Magnetization curves of an Ising model on the quartz net, with J₁, J₂, J₃ and J₄

The infinite quartz net has sites (1,0,0), (0,1,1), (1,1,2), repeated with periods (2,0,0), (0,2,0) and (0,0,3), with metric R² = 2x² + 2xy + 2y² + z². Each site has a spin σ = ±1, and H = Σ J σᵢσⱼ, counting each pair once, with couplings labelled by symmetry class.

class | R² | example | pairs per site
1 | 3 | (1,0,0) to (0,1,1) | 2
2 | 6 | (1,0,0) to (1,1,2) | 2
3 | 7 | (−1,0,0) to (0,1,1) | 2
4 | 8 | (1,0,0) to (1,2,0), ends share 1 class-1 neighbour | 2

Bound the least energy per site E₀ at each magnetization M from 0 to 1/2, for (J₁, J₂, J₃, J₄) = (12, 1, 7, 8).

With spatial averages M = ⟨σ⟩ and C = ⟨σᵢσⱼ⟩, the energy per site is E = 2J₁C₁ + 2J₂C₂ + 2J₃C₃ + 2J₄C₄. An inequality that holds in every state of a small cluster can be averaged over all the cluster's symmetry images. That makes it a linear constraint on these moments in any configuration, periodic or not. Below, a, b, c, … are the values on a cluster's sites, in order, and brackets give the classes of their pairs. Coexisting domains of two structures attain the chord between their points (M, E). Kanamori's method proves a chord to be E₀ by writing E minus the chord as a sum of nonnegative terms.

For (12, 1, 7, 8), E = 24C₁ + 2C₂ + 14C₃ + 16C₄. A search of periodic cells suggests these structures, with moments (M, C₁, C₂, C₃, C₄):
I: σ = −1 only where z ≡ 0 mod 2 (6-site cell); (0, −1, 1, −1, 1); E = −20
II: σ = −1 only where x − y + 6z ≡ 0, 1, 2, 3, 4 mod 12 (18-site cell); (2/9, −5/9, 5/9, −1/9, 1/9); E = −12
III: σ = −1 only where x − y + 6z ≡ 0, 1, 3, 4 mod 12 (18-site cell); (1/3, −1/3, 1/3, 1/9, −1/9); E = −68/9
IV: σ = −1 only at (1,0,0), (3,0,0), (1,1,2), (3,3,2), (0,1,4), (0,3,4), with periods (4,0,0), (0,4,0), (0,0,6) (24-site cell); (1/2, 0, 1/2, 0, 0); E = 1

On the pair a (1,0,0), b (0,1,1) [in class 1], L₁ = ⟨(1−a)(1−b)⟩ = 1 − 2M + C₁ ≥ 0.
On the triangle a (1,0,0), b (−1,2,0), c (0,1,1) [ac, bc in class 1; ab in 4], ⟨(a+b+c)²⟩ = 3 + 4C₁ + 2C₄ ≥ 1, as the sum is odd, so L₂ = 1 + 2C₁ + C₄ ≥ 0.
On the tetrahedron a (1,0,0), b (1,2,0), c (0,1,1), d (2,1,1) [ac, bd in 1; ad, bc in 3; ab, cd in 4], ⟨(a+b+c+d−1)²⟩ = 5 − 8M + 4C₁ + 4C₃ + 4C₄ ≥ 1, so L₃ = 1 − 2M + C₁ + C₃ + C₄ ≥ 0.
On the tetrahedron a (1,1,−1), b (1,0,0), c (1,2,0), d (0,1,1) [ab, ac, bd in 1; ad in 2; cd in 3; bc in 4], ⟨(a+b+c+d−1)²⟩ = 5 − 8M + 6C₁ + 2C₂ + 2C₃ + 2C₄ ≥ 1, so L₄ = 2 − 4M + 3C₁ + C₂ + C₃ + C₄ ≥ 0.
Chord I–II is exact, as E − (36M − 20) = 2L₁ + 2L₂ + 12L₃ + 2L₄ ≥ 0.
On a cluster of 16 sites, optimized weights (not listed), checked on all 2¹⁶ states, give L₅ = 92 − 160M + 111C₁ + 4C₂ + 31C₃ + 58C₄ ≥ 0.
Chord II–III is exact, as E − (40M − 188/9) = (2/3)L₁ + 10L₃ + (46/27)L₄ + (2/27)L₅ ≥ 0.
On a (1,0,0), b (1,2,0), c (0,1,1), d (2,1,1), e (1,1,2) [ac, bd, ce, de in 1; ae, be in 2; ad, bc in 3; ab, cd in 4], ⟨(a+b+c+d+e−2)²⟩ = 9 − 20M + 8C₁ + 4C₂ + 4C₃ + 4C₄ ≥ 1, so L₆ = 2 − 5M + 2C₁ + C₂ + C₃ + C₄ ≥ 0.
On a (1,−2,0), b (−1,0,0), c (1,0,0), d (−1,2,0), e (0,−1,1), f (2,−1,1), g (−2,1,1), k (0,1,1), add these lines, whose means follow the arrows:
  −2(a + b + c + d + e + f + g + k) → −16M
  ae + be + bg + cf + ck + dk → 6C₁
  af + dg → 2C₃
  ab + ac + bd + cd + ef + eg + fk + gk → 8C₄
Over 2⁸ states the least sum is −8, so L₇ = 4 − 8M + 3C₁ + C₃ + 4C₄ ≥ 0.
Chord III–IV is exact, as E − ((154/3)M − 74/3) = (20/3)L₁ + (34/3)L₃ + 2L₆ + (2/3)L₇ ≥ 0.

So in a field, with energy E − hM, M = 0 for 0 < h < 36, M = 2/9 for 36 < h < 40 and M = 1/3 for 40 < h < 154/3. A linear program at fixed M also bounds E₀, starting from the range that the one-site moment leaves each term alone (Fréchet's inequalities). The table gives its bound at the M of I, II, III and IV as larger clusters are admitted, and the worst gap there, relative to the 20 by which I beats a random arrangement with the same M, which has E = 0.

M | 0 | 2/9 | 1/3 | 1/2 | gap
each term alone (Fréchet) | −56 | −280/9 | −56/3 | 0 | 180%
plus L on ≤ 3 sites | −32 | −208/9 | −56/3 | 0 | 60%
plus L on ≤ 4 sites | −20 | −12 | −8 | 0 | 5.0%
plus L on ≤ 5 sites | −20 | −12 | −8 | 1 | 2.2%
plus L on ≤ 8 sites | −20 | −12 | −68/9 | 1 | 0
plus L on ≤ 16 sites | −20 | −12 | −68/9 | 1 | 0

The searches whose results were kept took 1 s.